Three Coulomb attractions of strengths 3, 4 and 3 between masses 2, 3 and ∞

In the 3D continuum (ħ = 1), three particles with masses 2, 3 and ∞ have
H = p₁²/4 + p₂²/6 − 3/r₁₂ − 4/r₁₃ − 3/r₂₃.
E is the bottom of the spectrum, with particle 3 fixed.

Final and intermediate bounds are rounded outwards (lower ones down, upper ones up), with their coefficients rounded in the safe direction and the minima after the result to the nearest. Gaps come from the printed bounds.

1. Pairs. If the momentum k is conjugate to a separation r, then ak² − g/r is a hydrogen atom, so at least −g²/(4a). A sum of such terms is at least the sum of their minima. If each particle splits its kinetic energy equally among its pairs, they get a = 5/24, 1/8, 1/12, and E ≥ −(9/(5/24) + 16/(1/8) + 9/(1/12))/4 = −69.8.

2. Better shares. Each of these momenta is conjugate to its pair's separation, and is squared using p₃ as a name for −p₁ − p₂:
k₁₂ = 0.56p₁ − 0.44p₂, k₁₂² = 0.56p₁² + 0.44p₂² − 0.2464p₃²
k₁₃ = 0.9p₁ − p₃/10, k₁₃² = 0.9p₁² − 0.09p₂² + p₃²/10
k₂₃ = 0.8p₂ − p₃/5, k₂₃² = −0.16p₁² + 0.8p₂² + p₃²/5
The kinetic energy is at least 0.182k₁₂² + 0.187k₁₃² + 0.129k₂₃², term by term:
p₁²: 0.56·0.182 + 0.9·0.187 − 0.16·0.129 ≤ 1/4
p₂²: 0.44·0.182 − 0.09·0.187 + 0.8·0.129 ≤ 1/6
p₃²: −0.2464·0.182 + 0.1·0.187 + 0.2·0.129 ≤ 0
So E ≥ −(9/0.182 + 16/0.187 + 9/0.129)/4 ≥ −51.20.

3. Local energy. The positive ψ = exp(−3.6r₁₂ − 8r₁₃ − 9r₂₃) cancels every 1/r, and by Barta's inequality E is at least the least value of
Hψ/ψ = −5.4 − 16 − 27/2 − 14.4·cos θ₁ − 10.8·cos θ₂,
where θᵢ is the triangle's angle at i. The cosine terms are largest on a line with particle 3 in the middle, where they give 14.4 + 10.8 = 25.2. So E ≥ −60.1.

4. A trial state. Any state's mean energy bounds E from above. Put r₁₂ = x + y, r₁₃ = x + z, r₂₃ = y + z, with volume r₁₂r₁₃r₂₃ dx dy dz. For the weight exp(−αx − βy − γz), let Π = αβγ. In units of 1/Π³, the overlap (the integral of 1) is 2(α + β + γ)(αβ + αγ + βγ) − 4Π, and the integral of 1/r₁₂ is 2α²β² + (α + β + γ)Π. By parts, ψ = e^(−F) has ⟨p²⟩ = ⟨∇²F⟩/2. Take ψ = exp(−r₁₂ − 7r₁₃/2 − 4r₂₃).
ψ² has (α, β, γ) = (9, 10, 15), Π = 1350 and overlap 2·34·375 − 4·1350 = 20100. 1/r₁₂ gives 2·90² + 45900 = 62100, 1/r₁₃ gives 2·135² + 45900 = 82350 and 1/r₂₃ gives 2·150² + 45900 = 90900.
Then p₁² gives 62100 + (7/2)·82350 = 350325 and p₂² gives 62100 + 4·90900 = 425700. The kinetic energy is (1/4)·350325 + (1/6)·425700 = 634125/4 and the net attraction is 3·62100 + 4·82350 + 3·90900 = 788400.
Multiplying the exponents by λ gives ⟨H⟩ ≤ 7.8872λ² − 39.223λ. At λ ≈ 2.486, E ≤ −39.223²/(4·7.8872) ≤ −48.76.

Result: −51.20 ≤ E ≤ −48.76. Relative to the trial state's total binding, 48.76, the gaps are 43.2% (equal shares), 5.0% (tuned shares) and 23.3% (local energy). A large basis gives −48.97 (uncertified), 2.23 above the lower bound and 0.21 below the upper.

In the trial state at λ = 2.486, ⟨p₁²⟩ ≈ 107.72, ⟨p₂²⟩ ≈ 130.89 and ⟨p₃²⟩ ≈ 200.42. The pair terms of step 2 then average:
12: 0.182·68.531 − 3·7.6806 ≈ −10.57, against the minimum −12.36
13: 0.187·105.21 − 4·10.185 ≈ −21.07, against the minimum −21.39
23: 0.129·127.56 − 3·11.243 ≈ −17.27, against the minimum −17.44

Second case. Three particles with masses 2, 3 and ∞ have
H = p₁²/4 + p₂²/6 − 3/r₁₂ − 4/r₁₃ − 6/r₂₃.

1. Pairs. If each particle splits its kinetic energy equally among its pairs, they get a = 5/24, 1/8, 1/12, and E ≥ −(9/(5/24) + 16/(1/8) + 36/(1/12))/4 = −150.8.

2. Better shares. Each of these momenta is conjugate to its pair's separation, and is squared using p₃ as a name for −p₁ − p₂:
k₁₂ = 3p₁/4 − p₂/4, k₁₂² = 3p₁²/4 + p₂²/4 − 3p₃²/16
k₁₃ = 0.95p₁ − p₃/20, k₁₃² = 0.95p₁² − 0.0475p₂² + p₃²/20
k₂₃ = 7p₂/8 − p₃/8, k₂₃² = −7p₁²/64 + 7p₂²/8 + p₃²/8
The kinetic energy is at least 0.148k₁₂² + 0.164k₁₃² + 0.156k₂₃², term by term:
p₁²: (3/4)·0.148 + 0.95·0.164 − (7/64)·0.156 ≤ 1/4
p₂²: (1/4)·0.148 − 0.0475·0.164 + (7/8)·0.156 ≤ 1/6
p₃²: −(3/16)·0.148 + 0.05·0.164 + (1/8)·0.156 ≤ 0
So E ≥ −(9/0.148 + 16/0.164 + 36/0.156)/4 ≥ −97.29.

3. Local energy. The positive ψ = exp(−3.6r₁₂ − 8r₁₃ − 18r₂₃) cancels every 1/r, and by Barta's inequality E is at least the least value of
Hψ/ψ = −5.4 − 16 − 54 − 14.4·cos θ₁ − 21.6·cos θ₂,
where θᵢ is the triangle's angle at i. The cosine terms are largest on a line with particle 3 in the middle, where they give 21.6 + 14.4 = 36. So E ≥ −111.4.

4. A trial state. Take ψ = exp(−r₁₂/2 − 2r₁₃ − 4r₂₃).
ψ² has (α, β, γ) = (5, 9, 12), Π = 540 and overlap 2·26·213 − 4·540 = 8916. 1/r₁₂ gives 2·45² + 14040 = 18090, 1/r₁₃ gives 2·60² + 14040 = 21240 and 1/r₂₃ gives 2·108² + 14040 = 37368.
Then p₁² gives (1/2)·18090 + 2·21240 = 51525 and p₂² gives (1/2)·18090 + 4·37368 = 158517. The kinetic energy is (1/4)·51525 + (1/6)·158517 = 157203/4 and the net attraction is 3·18090 + 4·21240 + 6·37368 = 363438.
Multiplying the exponents by λ gives ⟨H⟩ ≤ 4.4079λ² − 40.762λ. At λ ≈ 4.624, E ≤ −40.762²/(4·4.4079) ≤ −94.23.

Result: −97.29 ≤ E ≤ −94.23. Relative to the trial state's total binding, 94.23, the gaps are 60.0% (equal shares), 3.2% (tuned shares) and 18.2% (local energy). A large basis gives −94.51 (uncertified).

Since ⟨k²⟩ ≥ ⟨1/r⟩², step 2 also shows that the true ground state has Σ a(⟨1/r⟩ − g/(2a))² ≤ 97.29 − 94.23 = 3.06. Hence
⟨1/r₁₂⟩ lies within √(3.06/0.148) of 3/(2·0.148), so between 5.5 and 14.7; the trial state has 9.38.
⟨1/r₁₃⟩ lies within √(3.06/0.164) of 4/(2·0.164), so between 7.8 and 16.6; the trial state has 11.0.
⟨1/r₂₃⟩ lies within √(3.06/0.156) of 6/(2·0.156), so between 14.8 and 23.7; the trial state has 19.4.

Third case. Three particles with masses 2, 3 and ∞ have
H = p₁²/4 + p₂²/6 − 3/r₁₂ − 6/r₁₃ − 1/r₂₃.

1. Pairs. If each particle splits its kinetic energy equally among its pairs, they get a = 5/24, 1/8, 1/12, and E ≥ −(9/(5/24) + 36/(1/8) + 1/(1/12))/4 = −85.8.

2. Better shares. Each of these momenta is conjugate to its pair's separation, and is squared using p₃ as a name for −p₁ − p₂:
k₁₂ = 0.3p₁ − 0.7p₂, k₁₂² = 0.3p₁² + 0.7p₂² − 0.21p₃²
k₁₃ = 5p₁/6 − p₃/6, k₁₃² = 5p₁²/6 − 5p₂²/36 + p₃²/6
k₂₃ = 0.9p₂ − p₃/10, k₂₃² = −0.09p₁² + 0.9p₂² + p₃²/10
The kinetic energy is at least 0.21k₁₂² + 0.23k₁₃² + 0.0573k₂₃², term by term:
p₁²: 0.3·0.21 + (5/6)·0.23 − 0.09·0.0573 ≤ 1/4
p₂²: 0.7·0.21 − (5/36)·0.23 + 0.9·0.0573 ≤ 1/6
p₃²: −0.21·0.21 + (1/6)·0.23 + 0.1·0.0573 ≤ 0
So E ≥ −(9/0.21 + 36/0.23 + 1/0.0573)/4 ≥ −54.21.

3. Local energy. The positive ψ = exp(−3.6r₁₂ − 12r₁₃ − 3r₂₃) cancels every 1/r, and by Barta's inequality E is at least the least value of
Hψ/ψ = −5.4 − 36 − 3/2 − 21.6·cos θ₁ − 3.6·cos θ₂,
where θᵢ is the triangle's angle at i. The cosine terms are largest on a line with particle 3 in the middle, where they give 21.6 + 3.6 = 25.2. So E ≥ −68.1.

4. A trial state. Take ψ = exp(−r₁₂/2 − 3r₁₃ − 3r₂₃/2).
ψ² has (α, β, γ) = (7, 4, 9), Π = 252 and overlap 2·20·127 − 4·252 = 4072. 1/r₁₂ gives 2·28² + 5040 = 6608, 1/r₁₃ gives 2·63² + 5040 = 12978 and 1/r₂₃ gives 2·36² + 5040 = 7632.
Then p₁² gives (1/2)·6608 + 3·12978 = 42238 and p₂² gives (1/2)·6608 + (3/2)·7632 = 14752. The kinetic energy is (1/4)·42238 + (1/6)·14752 = 78109/6 and the net attraction is 3·6608 + 6·12978 + 7632 = 105324.
Multiplying the exponents by λ gives ⟨H⟩ ≤ 3.1970λ² − 25.865λ. At λ ≈ 4.045, E ≤ −25.865²/(4·3.1970) ≤ −52.31.

Result: −54.21 ≤ E ≤ −52.31. Relative to the trial state's total binding, 52.31, the gaps are 64.0% (equal shares), 3.6% (tuned shares) and 30.2% (local energy). A large basis gives −52.68 (uncertified).

In the trial state at λ = 4.045, ⟨p₁²⟩ ≈ 169.72, ⟨p₂²⟩ ≈ 59.276 and ⟨p₃²⟩ ≈ 202.44. The pair terms of step 2 then average:
12: 0.21·49.897 − 3·6.5642 ≈ −9.21, against the minimum −10.71
13: 0.23·166.94 − 6·12.892 ≈ −38.96, against the minimum −39.13
23: 0.0573·58.318 − 7.5814 ≈ −4.24, against the minimum −4.36